Ground-state bootstrap of a circuit of four Josephson junctions on three islands

Superconducting islands 1, 2 and 3 and the ground, 0, are joined by the junctions 1–2, 1–3, 2–0 and 2–3 (area 0.5). A junction of the default area, 1, has capacitance C and Josephson energy 10, in units of e²/2C. A further capacitance 2C joins 1–0. H = 4nᵀc⁻¹n + V, where c is the capacitance matrix in units of C, nⱼ = −i ∂/∂φⱼ counts Cooper pairs, with no cut-off, and
  V = −10 cos φ₂ − 10 cos(φ₁ − φ₃) − 10 cos(φ₁ − φ₂) − 5 cos(φ₂ − φ₃).
Bound the ground energy E₀ on both sides.

Bounds, including derived ones, are rounded outwards (lower ones down, upper ones up). Gaps and growth factors come from the printed numbers.

Here c = [4, −1, −1; −1, 2.5, −0.5; −1, −0.5, 1.5], so the charging energy is (14n₁² + 16n₁n₂ + 24n₁n₃ + 20n₂² + 24n₂n₃ + 36n₃²)/9. The ground state is invariant under (φ₁, φ₂, φ₃) → (−φ₁, −φ₂, −φ₃). For an angle θ, write i[H, θ] = 2κm with [θ, m] = i, and V′ = i[m, V]. The stationarity of m sin tθ is the recursion 2κt⟨m cos tθ m⟩ = ⟨V′ sin tθ⟩ − ½κt³⟨cos tθ⟩. For instance, at t = 1:
  θ = φ₁ − φ₃: κ = 26/9, m = (n₁ − 2n₂ − 12n₃)/13, V′ = (−20 sin φ₂ + 130 sin(φ₁ − φ₃) + 30 sin(φ₁ − φ₂) + 50 sin(φ₂ − φ₃))/13
    ⟨m cos θ m⟩ = (585 − 169⟨cos(φ₁ − φ₃)⟩ + 225⟨cos(φ₁ − φ₂)⟩ + 135⟨cos(φ₂ − φ₃)⟩ + 90⟨cos(φ₁ + φ₂ − φ₃)⟩ − 90⟨cos(φ₁ − φ₂ − φ₃)⟩ − 585⟨cos(2φ₁ − 2φ₃)⟩ − 135⟨cos(2φ₁ − φ₂ − φ₃)⟩ − 225⟨cos(φ₁ + φ₂ − 2φ₃)⟩)/676
  θ = φ₁ − φ₂: κ = 2, m = (n₁ − 2n₂)/3, V′ = (−20 sin φ₂ + 10 sin(φ₁ − φ₃) + 30 sin(φ₁ − φ₂) − 10 sin(φ₂ − φ₃))/3
    ⟨m cos θ m⟩ = (15 + 10⟨cos φ₁⟩ + 5⟨cos(φ₁ − φ₃)⟩ − 3⟨cos(φ₁ − φ₂)⟩ + 5⟨cos(φ₂ − φ₃)⟩ − 10⟨cos(φ₁ − 2φ₂)⟩ − 5⟨cos(2φ₁ − φ₂ − φ₃)⟩ − 15⟨cos(2φ₁ − 2φ₂)⟩ − 5⟨cos(φ₁ − 2φ₂ + φ₃)⟩)/12

For a real periodic F, H is the local energy ε = (H exp F)/exp F plus a positive form in the operators ∂ⱼ − ∂ⱼF. Take
  F = 1.1 cos φ₂ + cos(φ₁ − φ₃) + cos(φ₁ − φ₂) + 0.5 cos(φ₂ − φ₃)
  ∂₁F = −sin(φ₁ − φ₃) − sin(φ₁ − φ₂)
  ∂₂F = −1.1 sin φ₂ + sin(φ₁ − φ₂) − 0.5 sin(φ₂ − φ₃)
  ∂₃F = sin(φ₁ − φ₃) + 0.5 sin(φ₂ − φ₃)
  ε = (−381 − 132 cos φ₁ − 680 cos φ₂ − 44 cos φ₃ − 700 cos(φ₁ − φ₃) − 820 cos(φ₁ − φ₂) + 121 cos 2φ₂ − 350 cos(φ₂ − φ₃) − 44 cos(φ₁ + φ₂ − φ₃) + 44 cos(φ₁ − φ₂ − φ₃) + 132 cos(φ₁ − 2φ₂) + 44 cos(2φ₂ − φ₃) + 130 cos(2φ₁ − 2φ₃) + 60 cos(2φ₁ − φ₂ − φ₃) + 90 cos(2φ₁ − 2φ₂) + 100 cos(φ₁ + φ₂ − 2φ₃) + 60 cos(φ₁ − 2φ₂ + φ₃) + 40 cos(2φ₂ − 2φ₃))/90
A sum of squares proves ε ≥ −26.2, so E₀ ≥ −26.2. With more harmonics,
  F = 0.52 cos φ₁ + 1.23 cos φ₂ + 1.04 cos(φ₁ − φ₃) + 1.27 cos(φ₁ − φ₂) + 0.51 cos(φ₂ − φ₃) − 0.08 cos(φ₁ − 2φ₂)
  ε = (−499587 − 114652 cos φ₁ − 663144 cos φ₂ − 61000 cos φ₃ + 18928 cos 2φ₁ + 51168 cos(φ₁ + φ₂) − 707324 cos(φ₁ − φ₃) − 797160 cos(φ₁ − φ₂) + 150458 cos 2φ₂ − 366048 cos(φ₂ − φ₃) + 10816 cos(2φ₁ − φ₃) + 39624 cos(2φ₁ − φ₂) − 61776 cos(φ₁ + φ₂ − φ₃) + 10608 cos(φ₁ − φ₂ + φ₃) + 59328 cos(φ₁ − φ₂ − φ₃) + 137852 cos(φ₁ − 2φ₂) + 58504 cos(2φ₂ − φ₃) + 140608 cos(2φ₁ − 2φ₃) + 79248 cos(2φ₁ − φ₂ − φ₃) + 145993 cos(2φ₁ − 2φ₂) + 106080 cos(φ₁ + φ₂ − 2φ₃) + 77724 cos(φ₁ − 2φ₂ + φ₃) − 31488 cos(φ₁ − 3φ₂) + 41616 cos(2φ₂ − 2φ₃) − 8320 cos(2φ₁ − 2φ₂ − φ₃) − 30480 cos(2φ₁ − 3φ₂) − 8160 cos(φ₁ − 3φ₂ + φ₃) + 1984 cos(2φ₁ − 4φ₂))/90000
Now ε ≥ −25.15, so E₀ ≥ −25.15.

At level L, an operator O combines products of up to L of V's exponentials, and of up to L − 1 with one nⱼ. Every state has ⟨O†O⟩ ≥ 0, and the ground state is stationary and has ⟨O†[H, O]⟩ ≥ 0 too. The least and greatest ⟨H⟩ that they allow bound E₀, by exactly checked semidefinite duals. The gap is from the lower bound to the best trial energy, relative to the zero-point energy, E₀ − min V ≈ 10.6.

L | operators | lower, from ⟨O†O⟩ alone | lower | upper | gap | seconds
1 | 12 | −25.17 | −25.06 | none | 0.061 | 0.1
2 | 62 | −24.441 | −24.4199 | −22.13 | 6.7×10⁻⁴ | 6

Trial states give E₀ ≤ −21.22 (a product state) and E₀ ≤ −24.4128 (all |nⱼ| ≤ 9). With constraints left out at level 2:

restriction | lower | distance from the best trial energy grows by
only multiples of one term's angle | −24.4220 | ×1.3
⟨O†[H, O]⟩ ≥ 0 only at level 1, stationarity kept | −24.440 | ×3.8
no new operator uses φ₁ − φ₃ | −24.428 | ×2.1
no new operator uses φ₁ − φ₂ | −24.429 | ×2.3
no new operator uses φ₂ | −24.58 | ×24

The constraints bound other means too. The last two columns are uncertified.

mean of | certified at level 2, with ⟨H⟩ ≤ the trial energy | an optimum of ⟨O†O⟩ ≥ 0 at level 1 | product state
cos(φ₁ − φ₂) | [0.86816, 0.86917] | 0.87 | 0.79
cos(φ₁ − φ₃) | [0.8347, 0.8362] | 0.84 | 0.72
cos φ₂ | [0.8423, 0.8444] | 0.84 | 0.89
cos(φ₂ − φ₃) | [0.7953, 0.7969] | 0.80 | 0.72
n₁² | [1.357, 1.369] | 1.19 | 1.10
n₁n₂ | [−0.5239, −0.5182] | −0.47 | 0 within 10⁻⁴
n₃² | [0.7553, 0.7616] | 0.64 | 0.58

O = −sin φ₂ − 0.1 sin(φ₁ − φ₃) − 0.9 sin(φ₁ − φ₂) + 0.1 sin(φ₂ − φ₃) has zero mean, ⟨O[H, O]⟩ ≤ 1.273 and ⟨O²⟩ ≥ 0.295, so E₁ − E₀ ≤ 4.316 (diagonalization gives 3.871). With a flux phase of π on junction 2–3 instead, level 2 and a trial state put E₀ in [−17.374, −17.359], higher by at least 7.03. The harmonic approximation min V + ½Σω, with min V ≈ −35 and ω ≈ 4.22, 8.94, 8.94, gives −23.95, which is provably too high.